Counting the bound states of the well r²/(1 + r²)⁴

In the continuum in three dimensions, H = −∇² + V(r) (ħ = 1, mass ½), with V(r) = −600r²/(1 + r²)⁴. For E = 0, −20 and −40, limit the number N(ℓ) of levels below E with angular momentum ℓ, and the total Σ(2ℓ + 1)N(ℓ).

Limits and their constants are rounded outwards to the digits shown (lower ones down, upper ones up), before being turned into whole counts; bounds on q may have an extra margin. The tables' limits and the percentages come from the printed numbers.

In t = ln r, N(ℓ) counts the levels of −d²/dt² − q below −λ², where λ = ℓ + ½ and q = r²(E − V). At E = 0, q = 600r⁴/(1 + r²)⁴, which peaks at r ≈ 1.0. As q ≤ 37.51 ≤ 6.5², only ℓ ≤ 5 can count (Hardy). Each nodal interval needs its own share of ∫q₊^p dt, where q₊ = max(q, 0) (Bargmann for p = 1, otherwise Glaser–Martin–Grosse–Thirring):
∫q₊ dt = 50, times 1/2, gives N ≤ 25.00/λ
∫q₊² dt = 9000/7 ≈ 1285.7, times 3/16, gives N ≤ 241.1/λ³
∫q₊⁴ dt = 180000000/143 ≈ 1258700, times 945/8192, gives N ≤ 145300/λ⁷
Solvable wells in t, with y ∝ r^b, give both limits. Pöschl and Teller's c + Ay/(1 + y)² has ⌈(√(A + b²/4) − 2√(λ² − c))/b − ½⌉ levels. A negative count means none. Interval arithmetic proves:
(a) Aimed at ℓ = 4, y = r^(5/2) allows q ≥ −7.97 + 180y/(1 + y)², so N ≥ ⌈4.889 − 4√(λ² + 7.97)/5⌉.
(b) Aimed at ℓ = 0, y = r³ allows q ≥ −0.51 + 152y/(1 + y)², so N ≥ ⌈3.639 − 2√(λ² + 0.51)/3⌉.
(c) Aimed at ℓ = 0, y = r³ allows q ≤ 156y/(1 + y)², so N ≤ ⌈3.694 − 2λ/3⌉.
The table has the three integral limits that depend on λ, which are to be rounded down, and the lettered ones, which are to be rounded up. Then come the range that all the limits prove, and the true N from a validated node count.
ℓ | p=1 | p=2 | p=4 | (a) | (b) | (c) | proved | N
0 | 50.0 | 1930 | 18600000 | 2.59 | 3.05 | 3.37 | 4 | 4
1 | 16.7 | 71.5 | 8510 | 2.33 | 2.53 | 2.70 | 3 | 3
2 | 10.0 | 15.5 | 239 | 1.87 | 1.90 | 2.03 | 2–3 | 2
3 | 7.15 | 5.63 | 22.6 | 1.29 | 1.25 | 1.37 | 2 | 2
4 | 5.56 | 2.65 | 3.89 | 0.63 | 0.60 | 0.70 | 1 | 1
5 | 4.55 | 1.45 | 0.96 | −0.06 | −0.06 | 0.03 | 0 | 0
The total, 46, is bracketed by 4 + 9 + 10 + 14 + 9 = 46 and 4 + 9 + 15 + 14 + 9 = 51. For ℓ ≤ 5, Bargmann alone allows 286, and all the integrals 201. Numerically, as λ rises from ½, N drops at λ ≈ 0.8254, 2.4666, 3.9919 and 5.4490. These have Σλ ≈ 12.7329 and Σλ³ ≈ 240.971, which are 51% and 99.9% of their Lieb–Thirring limits, 25.00 and 241.1.

At E = −20, q = 600r⁴/(1 + r²)⁴ − 20r², which peaks at r ≈ 0.82 and vanishes at 0.197 and 1.29. As q ≤ 21.23 ≤ 5.5², only ℓ ≤ 4 can count. The integrals are about 17.698, 274.45 and 89031, so N ≤ 8.849/λ, 51.46/λ³ and 10280/λ⁷.
Morse's c + A(2y − y²) has ⌈(√A − √(λ² − c))/|b| − ½⌉ levels.
(a) Aimed at ℓ = 3, y = r/0.82 allows q ≥ −53.16 + 74(2y − y²), so N ≥ ⌈8.102 − √(λ² + 53.16)⌉.
(b) Aimed at ℓ = 0, y = (r/0.89)² allows q ≥ −2.88 + 21(2y − y²), so N ≥ ⌈1.791 − √(λ² + 2.88)/2⌉.
(c) Aimed at ℓ = 3, y = (r/0.81)⁴ allows q ≤ 1.51 + 80y/(1 + y)², so N ≤ ⌈1.792 − √(λ² − 1.51)/2⌉ for λ² > 1.51.
(d) Aimed at ℓ = 0, y = (r/0.77)⁴ allows q ≤ 92y/(1 + y)², so N ≤ ⌈1.950 − λ/2⌉.
ℓ | p=1 | p=2 | p=4 | (a) | (b) | (c) | (d) | proved | N
0 | 17.7 | 412 | 1320000 | 0.79 | 0.90 | none | 1.70 | 1–2 | 2
1 | 5.90 | 15.3 | 602 | 0.65 | 0.65 | 1.37 | 1.20 | 1–2 | 1
2 | 3.54 | 3.30 | 16.9 | 0.39 | 0.28 | 0.71 | 0.70 | 1 | 1
3 | 2.53 | 1.21 | 1.60 | 0.01 | −0.16 | 0.16 | 0.20 | 1 | 1
4 | 1.97 | 0.57 | 0.28 | −0.47 | −0.62 | −0.37 | −0.30 | 0 | 0
The total, 17, is bracketed by 1 + 3 + 5 + 7 = 16 and 2 + 6 + 5 + 7 = 20.

At E = −40, q = 600r⁴/(1 + r²)⁴ − 40r², which peaks at r ≈ 0.70 and vanishes at 0.310 and 0.967. As q ≤ 9.64 ≤ 3.5², only ℓ ≤ 2 can count. The integrals are about 5.8772, 42.348 and 2852.89, so N ≤ 2.939/λ, 7.941/λ³ and 329.1/λ⁷.
(a) Aimed at ℓ = 0, y = (r/0.73)^(5/2) allows q ≥ −2.86 + 12(2y − y²), so N ≥ ⌈0.885 − 2√(λ² + 2.86)/5⌉.
(b) Aimed at ℓ = 2, y = (r/0.69)⁶ allows q ≤ 1.8 + 32.4y/(1 + y)², so N ≤ ⌈0.573 − √(λ² − 1.8)/3⌉ for λ² > 1.8.
(c) Aimed at ℓ = 0, y = (r/0.66)⁶ allows q ≤ 48y/(1 + y)², so N ≤ ⌈0.759 − λ/3⌉.
ℓ | p=1 | p=2 | p=4 | (a) | (b) | (c) | proved | N
0 | 5.88 | 63.6 | 42200 | 0.17 | none | 0.60 | 1 | 1
1 | 1.96 | 2.36 | 19.3 | −0.02 | 0.35 | 0.26 | 0–1 | 1
2 | 1.18 | 0.51 | 0.54 | −0.33 | −0.13 | −0.07 | 0 | 0
The total, 4, is bracketed by 1 and 1 + 3 = 4.